A one-dimensional cluster A₃B with contact forces

The real line holds three bosons A of mass 3 and one particle B of mass 2. H = Σpᵢ²/2mᵢ + Σgᵢⱼδ(xᵢ − xⱼ) over six pairs (ħ = 1), where g(AA) = −1 and g(AB) = −1. Is A₃B stable, and where is the bottom E of its spectrum?

Decimal bounds, including those on the margin of stability, are rounded outwards (lower ones down, upper ones up). Percentages come from the printed bounds.

A pair of reduced mass μ has the cusp exp(−κ|x|), with κ = −μg: κ(AA) = 1 × 3/2 = 3/2 and κ(AB) = 1 × 6/5 = 6/5. So A₂ is bound at −½ × 3/2 × 1 = −3/4 and AB is bound at −½ × 6/5 × 1 = −3/5.

Hall–Post: the internal kinetic energy is the sum of the pairs' relative ones with weights (mᵢ + mⱼ)/11, and each weight divides that pair's energy. That gives E ≥ −3 × (3/4)/(6/11) − 3 × (3/5)/(5/11) = −1617/200 = −8.0850.

Barta: E is at least the least Hψ/ψ of any positive ψ. The product ψ of the six cusps cancels every δ, and decays in each gap at the rate a = Σκ of the pairs spanning it. With vᵢ = −∂ᵢ ln ψ/mᵢ, the two orderings up to reflection have
ordering | a | v | Hψ/ψ = −Σ½mv² | probability
AAAB | 21/5, 27/5, 18/5 | −7/5, −2/5, 3/5, 9/5 | −147/50 − 6/25 − 27/50 − 81/25 = −174/25 | 7/13
AABA | 21/5, 27/5, 21/5 | −7/5, −2/5, 3/5, 7/5 | −147/50 − 6/25 − 9/25 − 147/50 = −162/25 | 6/13
The least value, in AAAB, proves E ≥ −174/25 = −6.9600. The probabilities go as 1/Πa, and averaging gives E ≤ −438/65 ≤ −6.7384.

The v need not be a gradient. Squaring ∂ᵢ + mᵢvᵢ proves E ≥ −max Σ½mv² whenever the separation speeds of two neighbours, before and after their exchange, add up to at least −2g: 2 for AA and 2 for AB. The optimum rounds to this, with v reversed and negated in mirror images.
ordering | v | Σ½mv²
AAAB | −1.39, −0.39, 0.61, 1.75 | 6.74695
AABA | −1.42, −0.42, 0.58, 1.44 | 6.736
In AAAB, for instance, AA has 2 × 1 = 2 and AB has 1.14 + 0.86 = 2 with AABA. Hence E ≥ −6.74695.

For an upper bound, let the rate in a gap depend freely on the two groups that it separates: a = 4.2 for A–A₂B, 3.5 for B–A₃ and 5.4 for A₂–AB.
ordering | probability | v | Σ½mv² | contacts Σga
AAAB | 0.5455 | −1.4, −0.4, 19/30, 1.75 | 6.844 | −4.2 − 5.4 − 3.5 = −13.1
AABA | 0.4545 | −1.4, −0.4, 0.6, 1.4 | 6.480 | −4.2 − 5.4 − 4.2 = −13.8
The unrounded entries give E ≤ −6.7395, and sums of 3, 8 and 24 such functions, with identical particles told apart and then symmetrized, give −6.7403, −6.7405 and −6.7407 (0.47 s).

Against E ≤ −6.7407, relative gaps are 20% for Hall–Post, 3.3% for Barta and 0.021% for the unrounded v, whose bound is −6.7421 (60 ms). Uncertified, the optimum's multipliers (and the trial state) give probability 0.553 (0.548) to AAAB and 0.447 (0.452) to AABA, while ⟨δ⟩ is 2.38 (2.39) for AA and 2.11 (2.10) for AB.

The same bound on the fragments gives thresholds of −3 for B + A₃, at least −2.5975 for A + A₂B and −27/20 for A₂ + AB. So A₃B is stable, by at least 3.7407 and at most 3.7421, against B + A₃.